Delsarte–Yudin bounds for 31 particles on the sphere S²⁰ with the Yukawa repulsion exp(−3r)/r

N = 31 classical particles lie on the unit sphere in ℝ²¹, and r is the chord between two. The energy E sums exp(−3r)/r over all 465 pairs, and E₀ is its minimum.

Bounds are rounded outwards (lower ones down, upper ones up). Gaps come from the printed bounds.

Write exp(−3r)/r as f(t), with t = x·y = 1 − r²/2. The zonal polynomials of S²⁰ are P₁ = t, P₂ = (21t² − 1)/20, P₃ = (23t³ − 3t)/20, P₄ = (575t⁴ − 138t² + 3)/440, … By the addition theorem, each structure factor S_k = 1 + (2/31) Σ_pairs P_k(t) is a sum of squares. For h = Σ c_k P_k,
E = 480.5 c₀ − 15.5 h(1) + Σ_pairs (f − h) + 15.5 Σ_(k≥1) c_k S_k,
so E₀ ≥ 480.5 c₀ − 15.5 h(1) if h ≤ f and c₁, c₂, … ≥ 0.

Where should h touch f? The uniform moments are ⟨t^j⟩ = 0, 1/21, 0, … If S₁ to S_m vanished, a particle's 30 partners would have Σ t^j = 31⟨t^j⟩ − 1 = −1, 10/21, −1, … up to j = m. Rule m, the Gauss or Radau quadrature for these sums, puts w partners at each root t of a polynomial. As f's derivatives are nonnegative, its Hermite interpolant there is an h ≤ f. Each has c_k ≥ 0, and proves E₀ ≥ 15.5 Σ w f. The last column is the rule's own 1 + Σ w P_(m+1)(t), which no real configuration can make negative. All entries are calculated from the unrounded t and w.
m | polynomial | t (w) | f(t) | lower bound | S_(m+1)
1 | 30t + 1 | −1/30 (30) | 0.009319 | 4.333 | −0.47
2 | (t + 1)(609t + 11) | −1 (0.47), −0.018 (29.53) | 0.001239, 0.009693 | 4.4462 | 0.61
At m = 3, 189t² + 420t + 11 has a root outside (−1, 1). Rule 2 has S₄ = 1.7, S₅ = 0.52, S₆ = 1.4, S₇ = 0.54, S₈ = 1.5, and nothing negative up to k = 14, so by duality those degrees add nothing.

For an explicit h of degree 2, round the nodes to −1, 0, 0 (doubled where h is tangent). Calculated unrounded and shown to 6 decimals, f's divided differences are
order 0: 0.001239, 0.010161, 0.010161
order 1: 0.008921, 0.026635
order 2: 0.017713
h = 0.001239 + 0.008921(t + 1) + 0.017713(t + 1)t
= 0.010161 + 0.026635t + 0.017713t²
= 0.011004 + 0.026635 P₁ + 0.01687 P₂.
Here f − h = (t + 1)t² f⁽³⁾(ξ)/6 ≥ 0, h(1) = 0.054509 and E₀ ≥ 4.442.

The best of 1000 numerical descents has, numerically, 2 kinds of site (18 + 13). Its pairs lie at t = −1 (×9), −1/12 (×78), 0 (×378), where f = 0.001239, 0.008209, 0.01016. Its verified energy gives 4.4462 ≤ E₀ ≤ 4.4923. Random positions average 5.921, so the correlation energy (the amount that the upper bound saves) is 1.429. Relative to the correlation energy, the gap is 11% at degree 1 and 3.2% at 2.

Of the remaining gap of 0.0461, Σ (f − h) supplies 20.9% (all shares are uncertified, and from unrounded values). Here the trial's pairs are assigned to the relaxed optimum's nearest shell in t:
r | partners, relaxed | partners, trial | share of gap
1.427 | 29.5 | 29.42 | 20.9%
2.000 | 0.47 | 0.58 | under 0.1%
The S_k supply 79.1%. Forbidding P_k at degree 2 adds the last column to the relative gap. A 0 means zero within the solvers' tolerance.
k | c_k | relaxed S_k | trial S_k | share of gap | loss
1 | 0.0257 | 0 | 0 | 0% | 271%
2 | 0.0160 | 0 | 0.15 | 79.1% | 7.9%

No slack term can exceed the gap, so a ground state has every r ≥ 0.88 (by interval bounds on the last f − h; the trial's least is 1.414) and S₁ ≤ 0.0461/(15.5c₁) ≤ 0.12, or |Σx| ≤ 2.0.